Order of two Bloch levels at Γ in a square lattice with plane group p4gm

A particle in the infinite continuum has H = −∇² + V, with

V = −1.5 C₁
C₁ = sin 2x sin y − sin x sin 2y

Lengths are in units of a/2π and energies of (2πħ/a)²/2m, for a square of side a. Reciprocal vectors G = (h, j) have integer entries, and |G|² = h² + j².

At Bloch vector k = (0, 0), sector A is even under (x, y) → (−y + π, −x + π), and odd under (−x + π, y + π). Sector B is odd under (−x + π, y + π) and (−y + π, −x + π). Bound their lowest levels, E_A and E_B, and Δ = E_B − E_A.

Bounds are rounded outwards (lower ones down, upper ones up). Percentages and bounds on Δ come from the printed numbers.

Term by term V ≥ −(1.5×2) = −3, and subdividing the cell proves V ≥ v = −2.31.

Sector A has symmetrized waves of kinetic energy 1, 2, 5, …, of which seven are needed.

function | kinetic energy t | mean square
f₁ = cos x − cos y | 1 | 1
f₂ = sin x sin y | 2 | 1/4
f₃ = cos 2x cos y − cos x cos 2y | 5 | 1/2
f₄ = sin 2x sin 2y | 8 | 1/4
f₅ = cos 3x − cos 3y | 9 | 1
f₆ = sin 3x sin y + sin x sin 3y | 10 | 1/2
f₇ = cos 3x cos 2y − cos 2x cos 3y | 13 | 1/2

C₁f₁ = f₂ − f₄ + (1/2) f₆
Vf₁ = −1.5 f₂ + 1.5 f₄ − 0.75 f₆
C₁f₂ = (1/4) f₁ + (1/4) f₃ − (1/4) f₅ + (1/4) f₇
Vf₂ = −0.375 f₁ − 0.375 f₃ + 0.375 f₅ − 0.375 f₇

So f₁ has energy θ = 1, and squared couplings (after normalization) w₂ = 1.5²/4 = 0.5625, w₄ = 1.5²/4 = 0.5625 and w₆ = 0.75²/2 = 0.28125. Orthogonal to f₁ and f₂, H ≥ t + v ≥ 5 − 2.31 = 2.69. So E = 0.43 is a lower bound if the Schur complement of H − E on f₁ and f₂ is nonnegative. Each other function lowers that by at most the product of its couplings over t + v − E, which leaves [[a, b], [b, c]], with
a = 0.57 − 0.5625/5.26 − 0.28125/7.26 ≥ 0.424
c = 0.3925 − 0.0703125/2.26 − 0.140625/6.26 − 0.0703125/10.26 ≥ 0.332
b = −0.375
As a > 0 and ac ≥ b², E_A ≥ 0.43. From above, f₁ + u f₂ has energy (1 − 0.75 u + 0.5 u²)/(1 + 0.25 u²), and u = 1.1 gives E_A ≤ 0.60.

Sector B starts at t = 1, 5, 9, …, of which eight are needed.

function | t | mean square
g₁ = cos x + cos y | 1 | 1
g₂ = cos 2x cos y + cos x cos 2y | 5 | 1/2
g₃ = sin 3x sin y − sin x sin 3y | 10 | 1/2
g₄ = cos 3x cos 2y + cos 2x cos 3y | 13 | 1/2
g₅ = cos 4x cos y + cos x cos 4y | 17 | 1/2
g₆ = cos 5x + cos 5y | 25 | 1
g₇ = cos 4x cos 3y + cos 3x cos 4y | 25 | 1/2
g₈ = cos 5x cos 2y + cos 2x cos 5y | 29 | 1/2

C₁g₁ = (1/2) g₃
Vg₁ = −0.75 g₃
C₁g₃ = (1/4) g₁ − (1/2) g₂ + (1/4) g₄ + (1/4) g₅ − (1/4) g₆ − (1/4) g₇ + (1/4) g₈
Vg₃ = −0.375 g₁ + 0.75 g₂ − 0.375 g₄ − 0.375 g₅ + 0.375 g₆ + 0.375 g₇ − 0.375 g₈

Here θ = 1, and w₃ = 0.75²/2 = 0.28125. Keeping g₁ and g₃, with E = 0.9675 below 5 − 2.31:
a = 0.0325
c = 4.51625 − 0.28125/1.7225 − 0.0703125/9.7225 − 0.0703125/13.7225 − 0.2109375/21.7225 − 0.0703125/25.7225 ≥ 4.32817
b = −0.375
As a > 0 and ac ≥ b², E_B ≥ 0.9675. From above, g₁ + u g₃ has energy (1 − 0.75 u + 5 u²)/(1 + 0.5 u²), and u = 0.083 gives E_B ≤ 0.9689.

So far 0.3675 ≤ Δ ≤ 0.5389, which already puts A lower. Now let P project on a sector's n functions of least kinetic energy, listed above or not. Ritz's upper bound ignores the rest. Schur's lower bound keeps the couplings to them, but lowers V to −2.31 among them. Aronszajn's lowers W = V + 2.31 ≥ 0 to WP(PWP)⁻¹PW, and also bounds the second level, which Temple's inequality needs.

sector | n | Ritz (upper) | Schur | Aronszajn | Temple | (upper − best lower)/splitting | time
A | 1 | 1.00 | −0.68 | −0.46 | −5.46 | 298% | 3 ms
A | 3 | 0.59 | 0.44 | 0.45 | 0.05 | 29% | 3 ms
A | 7 | 0.47823 | 0.47738 | 0.47741 | 0.46961 | 0.17% | 3 ms
A | 16 | 0.47748034 | 0.47747972 | 0.47747973 | 0.47746632 | 0.00012% | 3 ms
B | 1 | 1.000 | 0.958 | 0.958 | 0.833 | 8.6% | 3 ms
B | 3 | 1.000 | 0.957 | 0.959 | 0.926 | 8.4% | 3 ms
B | 7 | 0.968297 | 0.968207 | 0.968209 | 0.967781 | 0.018% | 3 ms
B | 16 | 0.96821557 | 0.96821553 | 0.96821553 | 0.96821517 | 8.2×10⁻⁶% | 3 ms

Hence 0.49073519 ≤ Δ ≤ 0.49073584, and A is lower. Among all the levels at this k (uncertified), E_A is band 2 and E_B is band 5.

First-order perturbation theory gives Δ = 0, missing the splitting. Second order gives 1 − 0.5625/1 − 0.5625/7 − 0.28125/9 ≈ 0.32589 for A, which is provably too low, by about 31% of |Δ|. For B it gives 1 − 0.28125/9 ≈ 0.96875, which is provably too high, by about 0.11% of |Δ|.

Against E_B ≈ 0.96821554 (from a more precise calculation), at n = 7 the Ritz value, 0.96829691, is 0.00008137 too high and the Schur bound, 0.96820729, is 0.00000825 too low. The omitted part of the state has mean kinetic energy 26 and mean potential −0.1 (uncertified), where the bound assumes −2.31. Giving every omitted function the least of their kinetic energies, 25, makes the Schur bound 0.96820368, which multiplies its error by 1.4. Using the floor −3 instead makes the Schur bound 0.96820445, which multiplies its error by 1.3.